A quantum dot of 16 unit cubes in four layers

Layer 1:
· · · · ·
· · · · ·
· · · · ·
A · · · ·

Layer 2:
· · · · ·
· · · · ·
· B · · ·
C D · · ·

Layer 3:
· · E F ·
· G H I J
· K · · ·
L · · · ·

Layer 4:
· · · M ·
· N O P ·
· · · · ·
· · · · ·

Layers are stacked along z, with x to the right and y up the page. Bound the lowest eigenvalue λ of the continuum −∇² in the union of A to P, with ψ = 0 on its surface. How is the kinetic energy shared between the directions?

Bounds, including the ranges in percent, are rounded outwards (lower ones down, upper ones up). Gaps and those ranges come from the printed bounds.

Enlarging the dot lowers λ, so the enclosing 5×4×4 box gives λ ≥ π²(1/25 + 1/16 + 1/16) ≥ 1.628. The ball of the same volume 16, with a radius just under 1.5632, lies lower too (Faber–Krahn), so λ ≥ π²/1.5632² ≥ 4.038. Along a wall-to-wall chord of length ℓ, the kinetic energy is at least π²/ℓ² per unit probability. Summed over the axis-parallel chords through a point, 1/ℓ² is 1/16 + 1/4 + 1/4 = 9/16 in G, H and I; 1/9 + 1/4 + 1/4 = 11/18 in P; 1/4 + 1/4 + 1/4 = 3/4 in F; 1/9 + 1/4 + 1 = 49/36 in C, N and O; 1/4 + 1/4 + 1 = 3/2 in B, D, E, K and M; 1/16 + 1 + 1 = 33/16 in J; and no less in A and L. So λ ≥ 9π²/16 ≥ 5.551.

A plane section, which costs at least its own lowest level (certified separately), can replace two of the chords. Each cube then pays for its section and for the chord normal to it.

normal | sections and their lower bounds | a cheapest cube | λ ≥
x | FIMP 4.93; BDGKN 8.12; EHO 9.58; ACL 10.96; J 19.73 | I: 4.93 + π²/16 | 5.54
y | GHIJNOP 3.49; ACDL 8.10; EFM 9.58; BK 12.33 | G: 3.49 + π²/4 | 5.95
z | EFGHIJK 4.46; MNOP 9.35; BCD 9.58; A, L 19.73 | F: 4.46 + π²/4 | 6.92

The inscribed 3×1×2 box GHINOP gives λ ≤ 49π²/36 ≤ 13.44. A better trial state mixes the normalized ground states of four boxes, each extended by zero: u₁ on GHINOP (3×1×2, level 13.44), u₂ on EFHI (2×2×1, level 14.81), u₃ on FIMP (1×2×2, level 14.81) and u₄ on GK (1×2×1, level 22.21). Where they overlap, (∫uᵢuⱼ, ∫∇uᵢ·∇uⱼ) is (0.291, 1.77) for u₁u₂; (0.214, 1.30) for u₁u₃; (0.129, 0.779) for u₁u₄; (0.360, 2.67) for u₂u₃. These are rounded to the safe side, and ψ = 10u₁ + 8u₂ + 7u₃ + u₄ has ∫ψ² ≥ 333.42 and ∫|∇ψ|² ≤ 3819.56, so λ ≤ 11.46.

Hersch's method gives each shared face its own number p, and adds p∫ψ² over that face to the energy on one side and −p∫ψ² on the other, which changes nothing in total. Each cube then separates into intervals with these Robin coefficients at their ends (∞ at walls), and λ is at least the lowest cube's level. The table gives each interval's two coefficients and its ground state, with rounded constants and coordinates measured within the cube, and adds up the exact levels, each rounded down.

cube | x ends: ground state | y | z | level ≥
A | (∞, ∞): sin(πx) | (∞, ∞): sin(πy) | (∞, −3.2): sinh(3.19z) | 9.86 + 9.86 − 10.18 = 9.54
B | (∞, ∞): sin(πx) | (2.5, ∞): sin(2.38(1−y)) | (∞, −2.5): sinh(2.46z) | 9.86 + 5.66 − 6.08 = 9.44
C | (∞, −2.2): sinh(2.14x) | (∞, ∞): sin(πy) | (3.2, 3.2): sin(2.02z + 0.56) | −4.58 + 9.86 + 4.06 = 9.34
D | (2.2, ∞): sin(2.33(1−x)) | (∞, −2.5): sinh(2.46y) | (∞, ∞): sin(πz) | 5.41 − 6.08 + 9.86 = 9.19
E | (∞, −0.8): sin(0.759x) | (−1.4, ∞): sinh(1.14(1−y)) | (∞, ∞): sin(πz) | 0.57 − 1.31 + 9.86 = 9.12
F | (0.8, ∞): sin(1.96(1−x)) | (−0.6, ∞): sin(1.05(1−y)) | (∞, 1.1): sin(2.06z) | 3.83 + 1.10 + 4.24 = 9.17
G | (∞, −1.3): sinh(0.978x) | (2.5, ∞): sin(2.38(1−y)) | (∞, 1.2): sin(2.09z) | −0.96 + 5.66 + 4.37 = 9.07
H | (1.3, −0.3): sin(0.674x + 0.48) | (∞, 1.4): sin(2.15y) | (∞, 1): sin(2.03z) | 0.45 + 4.61 + 4.11 = 9.17
I | (0.3, 3.2): sin(1.38(1−x) + 0.41) | (∞, 0.6): sin(1.88y) | (∞, 0.7): sin(1.92z) | 1.89 + 3.53 + 3.68 = 9.10
J | (−3.2, ∞): sinh(3.19(1−x)) | (∞, ∞): sin(πy) | (∞, ∞): sin(πz) | −10.18 + 9.86 + 9.86 = 9.54
K | (∞, ∞): sin(πx) | (∞, −2.5): sinh(2.46y) | (2.5, ∞): sin(2.38(1−z)) | 9.86 − 6.08 + 5.66 = 9.44
L | (∞, ∞): sin(πx) | (∞, ∞): sin(πy) | (−3.2, ∞): sinh(3.19(1−z)) | 9.86 + 9.86 − 10.18 = 9.54
M | (∞, ∞): sin(πx) | (−1.1, ∞): sinh(0.553(1−y)) | (−1.1, ∞): sinh(0.553(1−z)) | 9.86 − 0.31 − 0.31 = 9.24
N | (∞, −1): x | (∞, ∞): sin(πy) | (−1.2, ∞): sinh(0.790(1−z)) | 9.86 − 0.63 = 9.23
O | (1, −0.9): sinh(0.881x + 1.4) | (∞, ∞): sin(πy) | (−1, ∞): (1−z) | −0.78 + 9.86 = 9.08
P | (0.9, ∞): sin(1.99(1−x)) | (∞, 1.1): sin(2.06y) | (−0.7, ∞): sin(0.921(1−z)) | 3.97 + 4.24 + 0.84 = 9.05

Hence λ ≥ 9.05, set by P, which beats the planes' 6.92. Subdividing tightens this. Each row below uses the optimal p on its grid for the lower bound, and Rayleigh–Ritz with piecewise triquadratic functions for the upper one. Graded parts grow as 1:3:5 from both ends.

parts per side | numbers p | functions | lower | upper | gap/upper | time
1 | 19 | 39 | 9.15 | 10.44 | 12% | 10 ms
2 equal | 268 | 615 | 9.42 | 10.19 | 7.6% | 60 ms
4 equal | 2608 | 6447 | 9.71 | 10.10 | 3.9% | 0.7 s
4 graded | 2608 | 6447 | 9.81 | 10.07 | 2.6% | 0.8 s
6 graded | 9324 | 23639 | 9.92 | 10.05 | 1.3% | 5.7 s

Let T be the ground state's kinetic energy along one axis. Multiplying that term by t is the same as dividing lengths along the axis by √t, and the new level is at most 10.05 + (t − 1)T.

axis | t | lower | upper | hence
x | 0.64 | 8.73 | 8.93 | T ≤ 3.67
x | 1.44 | 10.71 | 10.99 | T ≥ 1.50
y | 0.64 | 8.18 | 8.37 | T ≤ 5.20
y | 1.44 | 11.34 | 11.62 | T ≥ 2.93
z | 0.64 | 8.42 | 8.64 | T ≤ 4.53
z | 1.44 | 11.23 | 11.51 | T ≥ 2.68

With 9.92 ≤ λ ≤ 10.05, T is 14% to 37% of λ along x (the best trial state has 25.1%), 29% to 53% of λ along y (the best trial state has 39.6%) and 26% to 46% of λ along z (the best trial state has 35.3%).